Handy–Bessis bounds for the potential r + r² − 2r⁴ inside a hard wall at r = 1 (three dimensions, ℓ = 3)

A particle in three dimensions has H = p² + V(r) inside a hard wall at r = 1, with V = r + r² − 2r⁴ and ħ = 2m = 1. Its angular momentum is ℓ = 3. Bound the lowest level of this sector, E₀.

Bounds, including derived ones, are rounded outwards (lower ones down, upper ones up). Widths and widening factors come from the printed numbers.

The reduced radial function u obeys −u″ + Uu = Eu, with U = 12r⁻² + r + r² − 2r⁴, and vanishes at the origin like r⁴. The lowest state has no node, so μₜ = ∫rᵗ Gu dr, with G = r⁴, are the moments of a positive measure. For a test function Gh, (H − E)Gh = GR with
  R = −h″ − 8r⁻¹h′ + (−2r⁴ + r² + r − E)h.
At E = E₀, ∫GRu dr = −σh(1), where σ = r⁴ |u′| at r = 1. Taking h = rᵗ gives
  −2μₜ₊₄ + μₜ₊₂ + μₜ₊₁ − Eμₜ − t(t + 7)μₜ₋₂ + σ = 0
With μ₀ = 1, in terms of E, μ₁, μ₋₁, μ₂, μ₃ and μ₄,
  σ = E − μ₁ − μ₂ + 2μ₄
  μ₅ = 0.5E − 0.5μ₁ − 0.5Eμ₁ − 4μ₋₁ + 0.5μ₃ + μ₄
  μ₆ = −9 + 0.5E − 0.5μ₁ − 0.5μ₂ − 0.5Eμ₂ + 0.5μ₃ + 1.5μ₄
  μ₇ = 0.75E − 15.75μ₁ − 0.25Eμ₁ − 2μ₋₁ − 0.5μ₂ + 0.25μ₃ − 0.5Eμ₃ + 2μ₄

Their Hankel matrix must be positive, also when weighted by r⁻¹ − 1. For instance,
  μ₃μ₅ − μ₄² = 0.5Eμ₃ − 0.5μ₁μ₃ − 0.5Eμ₁μ₃ + 0.5μ₃² + μ₃μ₄ − 4μ₃μ₋₁ − μ₄² ≥ 0
Where that fails, some h has R > 0 and is not negative at a wall, which the integral above forbids at E₀. At E = 46,
  h = r² − 2.27r + 1.271
  h′ = 2r − 2.27
  h″ = 2
  R = −2r⁶ + 4.54r⁵ − 1.542r⁴ − 1.27r³ − 46.999r² + 105.691r − 76.466 + 18.16r⁻¹
R is positive for 0 < r < 1, with minimum 0.056 at r ≈ 0.629. As h > 0 too, the local energy E + R/h exceeds E, and E₀ > 46 (Barta).
At E = 49.1,
  h = −r⁴ + 3.2r³ − 2.86r² − 0.068r + 0.72803
  h′ = −4r³ + 9.6r² − 5.72r − 0.068
  h″ = −12r² + 19.2r − 5.72
  R = 2r⁸ − 6.4r⁷ + 4.72r⁶ + 2.336r⁵ + 47.98394r⁴ − 160.048r³ + 185.08603r² − 91.93317r + 15.733727 + 0.544r⁻¹
R is positive for 0 < r < 1, with minimum 0.0022 at r ≈ 0.648. Also h > 0, so E₀ > 49.1.
At E = 49.8,
  h = r⁴ − 3.26r³ + 3.2r² − 0.476r − 0.46398
  h′ = 4r³ − 9.78r² + 6.4r − 0.476
  h″ = 12r² − 19.56r + 6.4
  R = −2r⁸ + 6.52r⁷ − 5.4r⁶ − 1.308r⁵ − 48.93204r⁴ + 165.072r³ − 204.29998r² + 121.04082r − 34.493796 + 3.808r⁻¹
R is positive for 0 < r < 1, with minimum 0.0012 at r ≈ 0.742. Here h(1) = 0.00002, and h changes sign just inside the wall. Kept only where h < 0, so that hR < 0, the test function is a trial state of energy below E, so E₀ < 49.8.
The table has the best bounds found as more moments are used, each with an exactly checked h. Diagonalization guides the search for E. The interval's width is relative to the first excitation energy in this sector, E₁ − E₀ ≈ 59.6.

moments up to | matrix size | E₀ | width | seconds
r⁴ | 3 | ≥ −1 | — | 0.05
r⁶ | 4 | ≥ 46.7 | — | 0.07
r⁸ | 5 | [49.22, 49.74] | 0.0087 | 0.09
r¹⁰ | 6 | [49.459, 49.480] | 3.5×10⁻⁴ | 0.1
r¹² | 7 | [49.47250, 49.47322] | 1.2×10⁻⁵ | 0.2
r¹⁴ | 8 | [49.472700, 49.4727174] | 2.9×10⁻⁷ | 0.2

With moments up to r⁸: leaving out the matrix weighted by r⁻¹ − 1 widens the interval to [49.22, 60], by a factor of 21.

Let E* be the lowest level for ℓ = 4. With test functions r⁵ h,
  R = −h″ − 10r⁻¹h′ + (−2r⁴ + r² + r − E)h
  −2μₜ₊₄ + μₜ₊₂ + μₜ₊₁ − Eμₜ − t(t + 9)μₜ₋₂ + σ = 0
  σ = E − μ₁ − μ₂ + 2μ₄
  μ₅ = 0.5E − 0.5μ₁ − 0.5Eμ₁ − 5μ₋₁ + 0.5μ₃ + μ₄
  μ₆ = −11 + 0.5E − 0.5μ₁ − 0.5μ₂ − 0.5Eμ₂ + 0.5μ₃ + 1.5μ₄
At E = 67,
  h = −r⁴ + 2.8r³ − 1.8r² − 0.933r + 0.93304
  h′ = −4r³ + 8.4r² − 3.6r − 0.933
  h″ = −12r² + 16.8r − 3.6
  R = 2r⁸ − 5.6r⁷ + 2.6r⁶ + 3.666r⁵ + 66.13392r⁴ − 190.333r³ + 172.60004r² − 37.35596r − 22.91368 + 9.33r⁻¹
R is positive for 0 < r < 1, with minimum 0.0032 at r ≈ 0.876. Also h > 0, so E* > 67.
At E = 69,
  h = r⁴ − 3.1r³ + 2.9r² − 0.422r − 0.3779
  h′ = 4r³ − 9.3r² + 5.8r − 0.422
  h″ = 12r² − 18.6r + 5.8
  R = −2r⁸ + 6.2r⁷ − 4.8r⁶ − 1.256r⁵ − 68.4442r⁴ + 216.378r³ − 252.8999r² + 140.3401r − 37.7249 + 4.22r⁻¹
R is positive for 0 < r < 1, with minimum 0.0035 at r ≈ 0.759. Here h(1) = 0.0001, and h changes sign just inside the wall, so E* < 69.
Moments up to r¹⁴ put E* in [67.590566, 67.590596], and E* − E₀ in [18.1178486, 18.1178960].